Casimir bounds for a Heisenberg magnet on a graph of ten sites and 13 bonds

Site i has spin sᵢ and spin vector Sᵢ (ħ = 1). Enclose the lowest eigenvalue E₀ of
  (a) H = S₁·S₂ + S₁·S₃ + S₂·S₄ + S₃·S₄ + S₃·S₅ + S₄·S₆ + S₅·S₆ + S₅·S₇ + S₆·S₈ + S₆·S₉ + S₇·S₉ + S₈·S₁₀ + S₉·S₁₀, with spin 1 on sites 1, 4, 6, 8 and 9; 1/2 on sites 2, 3, 5, 7 and 10
  (b) H = S₁·S₂ + S₁·S₃ + S₂·S₄ + S₃·S₄ + S₃·S₅ + S₄·S₆ + S₅·S₆ + S₅·S₇ + S₆·S₈ + S₆·S₉ + S₇·S₉ + S₈·S₁₀ + S₉·S₁₀, with spin 1 on sites 1, 4, 5, 6, 7 and 9; 1/2 on sites 2, 3, 8 and 10
  (c) H = S₁·S₂ + 3S₁·S₃ + S₂·S₄ + 3S₃·S₄ + S₃·S₅ + S₄·S₆ + S₅·S₆ + S₅·S₇ + 3S₆·S₈ + 3S₆·S₉ + S₇·S₉ + S₈·S₁₀ + S₉·S₁₀, with all spins 1/2

Bounds are rounded outwards (lower ones down, upper ones up). Percentages come from the rounded numbers as printed.

(a) Giving each term its own lowest eigenvalue, E₀ ≥ −31/2. Larger blocks can do better, and the addition of angular momenta solves some of them.

If the spins of two groups of sites add up to p ≥ q, the scalar product of their spin vectors is at least −q(p + 1). Allowing stars (a site with some of its neighbours), write H as the sum of the left sides in
  S₂·(S₁ + S₄) ≥ −(1/2)·3 = −3/2
  S₃·(S₁ + S₄ + S₅) ≥ −(1/2)·(7/2) = −7/4
  S₆·(S₄ + S₅ + S₈ + S₉) ≥ −1·(9/2) = −9/2
  S₇·(S₅ + S₉) ≥ −(1/2)·(5/2) = −5/4
  S₁₀·(S₈ + S₉) ≥ −3/2
So E₀ ≥ −21/2 = −10.5. Allowing bipartite blocks (two groups with every bond between them) gains nothing.

For an upper bound, take the state with
  S₁ + S₄ (spin 2) and S₂ + S₃ (spin 1) coupled to spin 1 up, with scalar product −3 and ⟨S₁ᶻ⟩ = ⟨S₄ᶻ⟩ = 3/4, ⟨S₂ᶻ⟩ = ⟨S₃ᶻ⟩ = −1/4
  S₆ + S₇ + S₁₀ (spin 2) and S₅ + S₈ + S₉ (spin 5/2) coupled to spin 1/2 up, with scalar product −7 and ⟨S₅ᶻ⟩ = 7/30, ⟨S₆ᶻ⟩ = −1/3, ⟨S₇ᶻ⟩ = ⟨S₁₀ᶻ⟩ = −1/6, ⟨S₈ᶻ⟩ = ⟨S₉ᶻ⟩ = 7/15
In a group of sites at its largest spin p, Sᵢ acts as sᵢ/p times the group's spin, and an inner bond gives sᵢsⱼ. The moments follow from a rule: if spins p and q are coupled to total spin S with Sᶻ = S, the first has the mean z component [S(S+1) + p(p+1) − q(q+1)]/(2S + 2). A bond between separate factors of the state gives ⟨Sᵢᶻ⟩⟨Sⱼᶻ⟩. This gives ⟨H⟩ = −3/4 − 3/4 − 3/4 − 3/4 + (−1/4)·(7/30) + (3/4)·(−1/3) − 7/10 − 7/20 − 7/5 − 7/5 − 7/10 − 7/10 − 7/10 = −1111/120 ≤ −9.2583.

Hence −10.5 ≤ E₀ ≤ −9.2583, a gap of 13% of the trial energy's depth below the spectrum's mean (at 0). Numerically (uncertified) E₀ ≈ −10.1255, so the upper bound has 70% of the slack.

(b) Term by term, E₀ ≥ −71/4.

Allowing stars, write H as the sum of the left sides in
  S₂·(S₁ + S₄) ≥ −3/2
  S₃·(S₁ + S₄ + S₅) ≥ −(1/2)·4 = −2
  S₆·(S₄ + S₅ + S₈ + S₉) ≥ −9/2
  S₇·(S₅ + S₉) ≥ −1·3 = −3
  S₁₀·(S₈ + S₉) ≥ −5/4
So E₀ ≥ −49/4 = −12.25. Allowing bipartite blocks gains nothing.

For an upper bound, take the state with
  S₂ + S₃ (spin 1) and S₁ + S₄ (spin 2) coupled to spin 1 up, with scalar product −3 and ⟨S₁ᶻ⟩ = ⟨S₄ᶻ⟩ = 3/4, ⟨S₂ᶻ⟩ = ⟨S₃ᶻ⟩ = −1/4
  S₅ + S₈ + S₉ (spin 5/2) and S₆ + S₇ + S₁₀ (spin 5/2) coupled to spin 0, with scalar product −35/4
This gives ⟨H⟩ = −3/4 − 3/4 − 3/4 − 3/4 − 7/5 − 7/5 − 7/10 − 7/5 − 7/5 − 7/20 − 7/10 = −10.35.

Hence −12.25 ≤ E₀ ≤ −10.35, a gap of 18% of the trial energy's depth below the spectrum's mean (at 0). Numerically E₀ ≈ −11.7055, so the upper bound has 71% of the slack.

(c) Term by term, E₀ ≥ −63/4.

Allowing stars, write H as the sum of the left sides in
  S₅·S₇ ≥ −(1/2)·(3/2) = −3/4
  S₂·(S₁ + S₄) ≥ −(1/2)·2 = −1
  2S₃·(S₁ + S₄) ≥ −2·(1/2)·2 = −2
  S₃·(S₁ + S₄ + S₅) ≥ −5/4
  S₆·(S₈ + S₉) ≥ −1
  S₆·(S₄ + S₅ + S₈ + S₉) ≥ −3/2
  S₈·(S₆ + S₁₀) ≥ −1
  S₉·(S₆ + S₇ + S₁₀) ≥ −5/4
The shared terms add up: 2 + 1 = 3 for S₁·S₃, S₃·S₄; 1 + 1 + 1 = 3 for S₆·S₈, S₆·S₉. So E₀ ≥ −39/4 = −9.75. Allowing bipartite blocks gains nothing.

For an upper bound, take the state with
  S₂ + S₃ (spin 1) and S₁ + S₄ (spin 1) coupled to spin 0, with scalar product −2
  S₆ + S₁₀ (spin 1) and S₈ + S₉ (spin 1) coupled to spin 0, with scalar product −2
  the singlet S₅·S₇ = −3/4
This gives ⟨H⟩ = −1/2 + 3·(−1/2) − 1/2 + 3·(−1/2) − 3/4 + 3·(−1/2) + 3·(−1/2) − 1/2 − 1/2 = −35/4 = −8.75.

Hence −9.75 ≤ E₀ ≤ −8.75, a gap of 11% of the trial energy's depth below the spectrum's mean (at 0). Numerically E₀ ≈ −9.0667, so the lower bound has 68% of the slack.